The Hartree–Fock weight in VO₂⁺, from energy moments

VO₂⁺ lies in the yz plane, with z pointing from V along the bisector of its two equal bonds. It has V–O = 1.54 Å and ∠OVO = 106°. Ĥ is the Coulomb Hamiltonian of 10 electrons (28 more are frozen) in 9 orbitals: 5b₂² 1a₂² 3b₁² 9a₁² 6b₂² of Hartree–Fock (RHF) in def2-TZVP, and the lowest 4 of the 6 virtual combinations closest to the MINAO space. Its rounded integrals define a finite-basis problem, not the continuum one. Energies are in mEh, with totals counted from E(RHF) = −1092.219 Eh. The Fock levels are 5b₂ −855 (64% on O), 1a₂ −805 (66% on O), 3b₁ −780 (79% on O), 9a₁ −777 (77% on O), 6b₂ −740 (99% on O), 10a₁ −250 (88% on V), 4b₁ −201 (79% on V), 11a₁ −171 (80% on V) and 2a₂ −166 (66% on V). Percentages are uncertified weights of orbitals on sets of like atoms and, below, of vectors in excitations i → a of the RHF determinant (only the largest are listed).

ψ is the lowest of 1368 ¹A₁ states (in C₂v), with energy E₀. Bound w = |⟨Φ|ψ⟩|², for the RHF determinant Φ, from its Lanczos coefficients a_k (diagonal) and b_k, which encode its energy moments, and a sharp floor under the second level. Bounds are rounded outwards. Widths are taken from the printed bounds; other table entries, intermediate steps and diagnostics use unrounded values.

As exceptions, (V/D)², the share of the variance and the share of the slack come from the printed numbers.

The second ¹A₁ level (40% 9a₁ → 10a₁), rounded down, is β = 20. A verified Cholesky factorization of Ĥ − β plus a rank-one term proves that only ψ lies below it (this step needs the whole matrix, and is not timed below). So w is Φ's whole weight below 20. These are the heaviest excitations in ψ, each with the norm V and mean energy D of its part of ĤΦ, and the first-order weight (V/D)² (all uncertified):
excitation | coupling V | energy D | (V/D)² | weight in ψ
1a₂ 3b₁ → 4b₁ 2a₂ | 157 | 893 | 0.031 | 0.027
1a₂² → 2a₂² | 122 | 723 | 0.028 | 0.014
1a₂ 9a₁ → 10a₁ 2a₂ | 123 | 775 | 0.025 | 0.012
3b₁ 9a₁ → 10a₁ 4b₁ | 100 | 721 | 0.019 | 0.011
3b₁² → 4b₁² | 82 | 724 | 0.013 | 0.0091

Their V² make up 55% of the variance, b₁² = 358.68². With a₁ = 0, Cantelli's inequality gives w ≥ 20²/(20² + 358.68²) ≈ 0.0030. Next, a₂ = 1133.67, so the Ritz values are 566.835 ∓ √(566.835² + 358.68²) = −103.95 and 1237.62. As E₀ is below the first, averaging (Ĥ − 1237.62)² in Φ gives w ≤ (358.68² + 1237.62²)/1341.57² ≈ 0.923 (Gauss). For the other side, the pivots of the Lanczos matrix minus β start from d₁ = −20, with d₂ = 1133.67 − 20 + 358.68²/20 = 7546.2. Closing the chain with a* = β + b₂²/d₂ = 20 + 874.53²/7546.2 = 121.3 makes β an eigenvalue, with the levels −460.4, 20 and 1695.4 (Gauss–Radau) and the lowest eigenvector (1, −1.2836, 1.9296). No spectrum with these moments has less weight below β (Chebyshev–Markov–Stieltjes), so w ≥ 1/(1 + 1.2836² + 1.9296²) ≈ 0.156.

Repeating this for 10 steps (21 ms to find a_k and b_k), the lowest levels also enclose E₀ (Lehmann, Ritz). The last column uses the uncertified w = 0.8290:
k | a_k | b_k | d_k | a* | E₀ ≥ | E₀ ≤ | w ≥ | w ≤ | width/(1 − w)
1 | 0 | 359 | −20 | −6412 | −6432.5 | 0 | 0.003 | 1 | 5.8
2 | 1134 | 875 | 7546 | 121 | −460.5 | −103.9 | 0.156 | 0.923 | 4.5
3 | 2602 | 1257 | 2481 | 656 | −216.8 | −130.6 | 0.453 | 0.873 | 2.5
4 | 3122 | 1515 | 2466 | 951 | −164.6 | −137.9 | 0.665 | 0.853 | 1.1
5 | 3184 | 1585 | 2233 | 1145 | −150.5 | −140.5 | 0.758 | 0.843 | 0.50
6 | 3990 | 2622 | 2845 | 2437 | −146.7 | −141.4 | 0.790 | 0.839 | 0.29
7 | 4784 | 1896 | 2348 | 1552 | −144.7 | −142.1 | 0.807 | 0.835 | 0.16
8 | 4225 | 2027 | 2673 | 1557 | −143.7 | −142.4 | 0.818 | 0.833 | 0.088
9 | 3787 | 1566 | 2229 | 1120 | −143.16 | −142.66 | 0.8244 | 0.8310 | 0.039
10 | 2785 | 1475 | 1665 | 1326 | −142.98 | −142.73 | 0.8268 | 0.8302 | 0.020

At k = 3, 90% of the slack is in the lower bound, whose spectrum puts 0.47 at 20. The true second level has 0.00051, and the heaviest excited levels have 0.0073 at 345 (26% 3b₁ 6b₂ → 10a₁ 2a₂), 0.013 at 646 (6.8% 1a₂ 3b₁ → 4b₁ 2a₂) and 0.011 at 647 (5.8% 1a₂ 3b₁ → 4b₁ 2a₂), uncertified. Lowering β to −61 or −110 would leave w ≥ 0.147 or 0.005. Knowing E₀ = −142.83 would give Eckart's w ≥ 20/162.83 ≈ 0.122, and Gordon's w ≤ 1/(1 + (142.83/358.68)²) ≈ 0.864, and then [0.663, 0.842] at k = 2, [0.781, 0.836] at k = 3 and [0.811, 0.833] at k = 4.

Varying V–O, with new orbitals each time:
V–O | b₁ | a₂ | b₂ | β | w ≥ (Cantelli) | w at k = 2 | w later | heaviest excitation
1.40 Å | 345 | 1293 | 832 | 114 | 0.098 | [0.445, 0.942] | [0.8869, 0.8900] at k = 8 | 1.5% 1a₂ 3b₁ → 4b₁ 2a₂
1.54 Å | 359 | 1134 | 875 | 20 | 0.003 | [0.156, 0.923] | [0.8268, 0.8302] at k = 10 | 2.7% 1a₂ 3b₁ → 4b₁ 2a₂
1.70 Å | 360 | 1070 | 946 | −54 | none | [0.015, 0.916] | [0.7551, 0.7601] at k = 13 | 3.1% 1a₂ 3b₁ → 4b₁ 2a₂

So w falls at each step from 1.40 Å to 1.70 Å.